Building the Kantorovich potential of four electrons on 9 sites of a triangular lattice

A finite lattice model has four electrons, at most two per site. Along two unit vectors at 60°, the sites are A (1,0), B (2,0), C (3,0), D (4,0), E (5,0), F (6,0), G (1,1), H (2,1), J (0,2):

  A B C D E F
   G H
  J

The Coulomb pair energy 60/r is rounded to w = 60, 35, 30, 23, 20, 17, 17, 15, 14, 13, 12, 11 at squared distances r² = 1, 3, 4, 7, 9, 12, 13, 16, 19, 21, 25, 28. A pair on one site has w = 90. The mean occupations are ρ = A 0.45, B 0.6, C 0.3, D 0.2, E 0.5, F 0.55, G 0.55, H 0.55, J 0.3. A plan is a mixture of configurations (lists of occupied sites) with these means, and V is the least mean repulsion of any plan. No quantum state with these occupations has less.

The pair energies are
   A  B  C  D  E  F  G  H  J
A 90 60 30 20 15 12 60 35 35
B    90 60 30 20 15 60 60 30
C       90 60 30 20 35 60 23
D          90 60 30 23 35 17
E             90 60 17 23 14
F                90 13 17 11
G                   90 60 60
H                      90 35
J                         90

Given any potential u on the sites, call a configuration's repulsion minus its sum of u its net energy. If c is the lowest of the 414 net energies, averaging gives V ≥ c + Σ u_i ρ_i. Start from the Hartree potential Σ_j w_ij ρ_j, rounded: u = A 166, B 198, C 174, D 147, E 144, F 126, G 194, H 191, J 136. The lowest is BDFG, with c = 171 − 198 − 147 − 126 − 194 = −494, so V ≥ −494 + 668.95 = 174.95.

If every lowest configuration has at most k electrons in a set S, but ρ(S) > k, raising u on S by δ gains δ(ρ(S) − k), until a fuller configuration ties. Each step scans many sets for an S with a large gain. It lists the configurations that are lowest, then one that ties with them soonest and its present net energy.
1. S = EFH has ρ = 1.6 but gets 1 from BDFG. BEGH has 2 there, at 240 − 198 − 144 − 194 − 191 = −487, so δ = 7. Now u = (166, 198, 174, 147, 151, 133, 194, 198, 136), c = −501, V ≥ 179.15.
2. S = ACFGHJ has ρ = 2.7 but gets 2 from BDFG, BEGH, BEHJ. ACFG has 4 there, at 170 − 166 − 174 − 133 − 194 = −497, so δ = 4/2 = 2. Now u = (168, 198, 176, 147, 151, 135, 196, 200, 138), c = −505, V ≥ 180.55.
3. S = EF has ρ = 1.05 but gets 1 from ACFG, ACFH, AEGH, BDFG, BEGH, BEHJ. BEFG has 2 there, at 185 − 198 − 151 − 135 − 196 = −495, so δ = 10. Now u = (168, 198, 176, 147, 161, 145, 196, 200, 138), c = −515, V ≥ 181.05.
4. S = AB has ρ = 1.05 but gets 1 from ACFG, ACFH, AEGH, BDFG, BEFG, BEGH, BEHJ. ABEH has 2 there, at 213 − 168 − 198 − 161 − 200 = −514, so δ = 1. Now u = (169, 199, 176, 147, 161, 145, 196, 200, 138), c = −516, V ≥ 181.1.

The lowest configurations can now be mixed into ρ, and such a plan attains the bound:
probability | configuration | repulsion | sum of u
0.3 | BEHJ | 20 + 60 + 30 + 23 + 14 + 35 = 182 | 698
0.2 | ACFG | 30 + 12 + 60 + 20 + 35 + 13 = 170 | 686
0.2 | BDFG | 30 + 15 + 60 + 30 + 23 + 13 = 171 | 687
0.1 | ACFH | 30 + 12 + 35 + 20 + 60 + 17 = 174 | 690
0.1 | AEGH | 15 + 60 + 35 + 17 + 23 + 60 = 210 | 726
0.05 | ABEH | 60 + 15 + 35 + 20 + 60 + 23 = 213 | 729
0.05 | BEFG | 20 + 15 + 60 + 60 + 17 + 13 = 185 | 701
Hence V = 0.3·182 + 0.2·170 + 0.2·171 + 0.1·174 + 0.1·210 + 0.05·213 + 0.05·185 = 181.1, which is 153.34 below the mean field, ½Σ_ij w_ij ρ_i ρ_j ≈ 334.44. Relative to that 153.34, the gap was 4.0% initially, 1.3% after step 1, 0.36% after step 2 and 0.033% after step 3.

Other starting points would have given:
trial potential | u, rounded | lowest | V ≥ | gap
zero | 0, 0, 0, 0, 0, 0, 0, 0, 0 | ADFJ | 125 | 37%
the Fermi–Amaldi potential, 3/4 of Σ_j w_ij ρ_j | 125, 149, 130, 110, 108, 94, 146, 143, 102 | BDFG | 173.9 | 4.7%
the potential of ρ less the one unit of charge nearest the site (its own first) | 93, 120, 105, 81, 69, 49, 118, 114, 71 | ACEG | 173.9 | 4.7%